Density-matrix conditions for a seven-site cluster with nine bonds in the attractive Hubbard model

The seven sites have one orbital each, and the nine bonds are 1–2–3–4–5–6, 1–6, 1–7, 2–6 and 3–5. The Hamiltonian is H = −Σ tᵢⱼhᵢⱼ + U Σ nᵢ↑nᵢ↓, where hᵢⱼ = Σσ (c†ᵢσ cⱼσ + h.c.) hops along a bond. The hopping tᵢⱼ is 2 on 2–3 and 5–6, and 1 on the other bonds, with U = −4.

We bound E₀, the lowest energy of this finite lattice model with five electrons and any spin, by minimizing ⟨H⟩ under conditions that every two-electron density matrix obeys. The dual solutions are verified in interval arithmetic.

Bounds are rounded outwards (lower ones down, upper ones up, after a tiny safety margin that can shift even round values). Gaps, gains and their percentages come from the printed numbers, and those marked ≤ are rounded up.

The one-electron levels are −3.582, −1.314, −1, −0.203, 1, 2.098 and 3, so five free electrons leave an open shell, with one in the orbital at −1. The best determinant found gives E₀ ≤ −14.886 and a Lanczos vector of spin 1/2 over 735 determinants gives E₀ ≤ −15.577, a correlation energy of 0.691.

Averaged over spin rotations and the symmetry (2↔6, 3↔5), the one- and two-electron density matrices have 365 distinct entries, which fix ⟨H⟩ and are tied by ⟨Σnᵢ⟩ = 5 and ⟨c†c(Σnᵢ − 5)⟩ = 0. Condition D asks for ⟨A†A⟩ ≥ 0 for every combination A of products cc, which gives blocks of 28 singlet and 21 triplet pairs. Alone, it lets all 10 electron pairs take the ground state of two electrons with the one-body terms divided by 4. That energy is at least −4.3548 for a singlet and −1.2239 for a triplet, so E₀ ≥ 10×(−4.3548) = −43.5480. This puts 2.37 electrons in one orbital.

Q does the same for c†c†, and G for c†c less a constant, with 49 charge and 49 spin operators. T1 and T2 ask for ⟨A†A + AA†⟩ ≥ 0 with A made of ccc or of c†cc, in which three-electron terms cancel; T2 has 343 spin-½ and 147 spin-3/2 operators. Symmetry splits the blocks further.

conditions | largest block | seconds | E₀ ≥ | gap/correlation energy
DQ | 18 | 0.1 | −42.262 | 3862%
DG | 29 | 0.2 | −16.564 | 143%
DQG | 29 | 0.3 | −16.546 | 140%
DQG + T1 | 60 | 0.6 | −16.394 | 118%
DQG + T2 terms within a bond | 35 | 0.3 | −16.546 | 140%
DQG + T2 terms on any two sites | 77 | 0.5 | −16.524 | 137%
DQG + T1 + T2 | 185 | 4.5 | −16.261 | 99%
DQG at Sᶻ = ½, without the spin average | 57 | 1.8 | −15.801 | 32%

The optima found violate the missing conditions by these lowest eigenvalues, for A with a unit vector of coefficients over distinct products of spin orbitals.

optimum | Q (singlet, triplet) | G (charge, spin) | T1 (spin ½, 3/2) | T2 (spin ½, 3/2)
D | −0.78, −0.78 | −2.5, −3.6 | −1.2, −1.2 | −3.6, −3.6
DQ | imposed | −1.4, −1.7 | −0.43, −0.41 | −1.7, −1.7
DG | −0.055, −0.039 | imposed | −0.088, −0.083 | −0.078, −0.070
DQG | imposed | imposed | −0.074, −0.071 | −0.036, −0.025
DQG + T1 | imposed | imposed | imposed | −0.024, −0.022

A most violated T2 operator at the DQG optimum has 0.3%, 55.9% and 43.8% of its weight on one, two and three sites. Of the 0.285 that T1 and T2 gain together, T1 alone brings 53% and T2 within bonds 0%. Taking one block out of DQG lowers its unrounded bound by 25.187 for G's spin block, 0.054 for G's charge block, 0.044 for D's singlets, 0.008 for Q's singlets, 0.007 for D's triplets and 0.002 for Q's triplets. Some of the uncertified optimal moments compare with the symmetry-averaged trial state's as follows.

moment | DQ | DQG | all five | trial state
⟨n₁⟩ | 0.657 | 0.758 | 0.716 | 0.423
⟨n₂⟩ | 0.712 | 0.860 | 0.846 | 1.033
⟨n₃⟩ | 0.701 | 0.959 | 0.907 | 1.079
⟨n₄⟩ | 0.728 | 0.356 | 0.421 | 0.252
⟨n₇⟩ | 0.790 | 0.249 | 0.358 | 0.102
⟨n₁↑n₁↓⟩ | 1.286 | 0.291 | 0.282 | 0.043
⟨n₂↑n₂↓⟩ | 1.361 | 0.306 | 0.302 | 0.345
⟨n₃↑n₃↓⟩ | 1.340 | 0.354 | 0.333 | 0.368
⟨n₄↑n₄↓⟩ | 1.437 | 0.117 | 0.158 | 0.024
⟨n₇↑n₇↓⟩ | 1.568 | 0.091 | 0.151 | 0.001
⟨h₁₂⟩ | 0.220 | 0.724 | 0.654 | 0.730
⟨h₁₇⟩ | 0.235 | 0.612 | 0.580 | 0.386
⟨h₂₃⟩ | 0.475 | 1.292 | 1.245 | 1.539
⟨h₂₆⟩ | 0.231 | 0.304 | 0.342 | 0.143
⟨h₃₄⟩ | 0.229 | 0.666 | 0.603 | 0.641
⟨S₁·S₂⟩ | −0.013 | −0.036 | −0.032 | −0.027
⟨S₁·S₇⟩ | −0.015 | −0.038 | −0.029 | −0.004
⟨S₂·S₃⟩ | −0.063 | −0.116 | −0.112 | −0.149
⟨S₂·S₆⟩ | −0.014 | −0.011 | −0.013 | 0.001
natural occupation 2 | 0.879 | 1.389 | 1.288 | 1.883
natural occupation 3 | 0.815 | 1.244 | 1.130 | 1.026
natural occupation 4 | 0.794 | 0.209 | 0.295 | 0.070

As the electron number N varies, the first three rungs give these lower bounds.

N | best determinant | trial spin | E₀ ≤ | DQ | DG | DQG | last gap/correlation energy
2 | −7.95242 | 0 | −8.37577 | −8.37578 | −8.37578 | −8.37578 | ≤0.01%
3 | −9.860 | 1/2 | −10.285 | −15.549 | −10.821 | −10.821 | 126%
4 | −13.124 | 0 | −13.852 | −26.791 | −13.918 | −13.917 | 8.9%
5 | −14.886 | 1/2 | −15.577 | −42.262 | −16.564 | −16.546 | 140%
6 | −17.952 | 0 | −18.911 | −61.626 | −19.094 | −19.085 | 18%
7 | −19.269 | 1/2 | −20.194 | −84.001 | −21.265 | −21.209 | 110%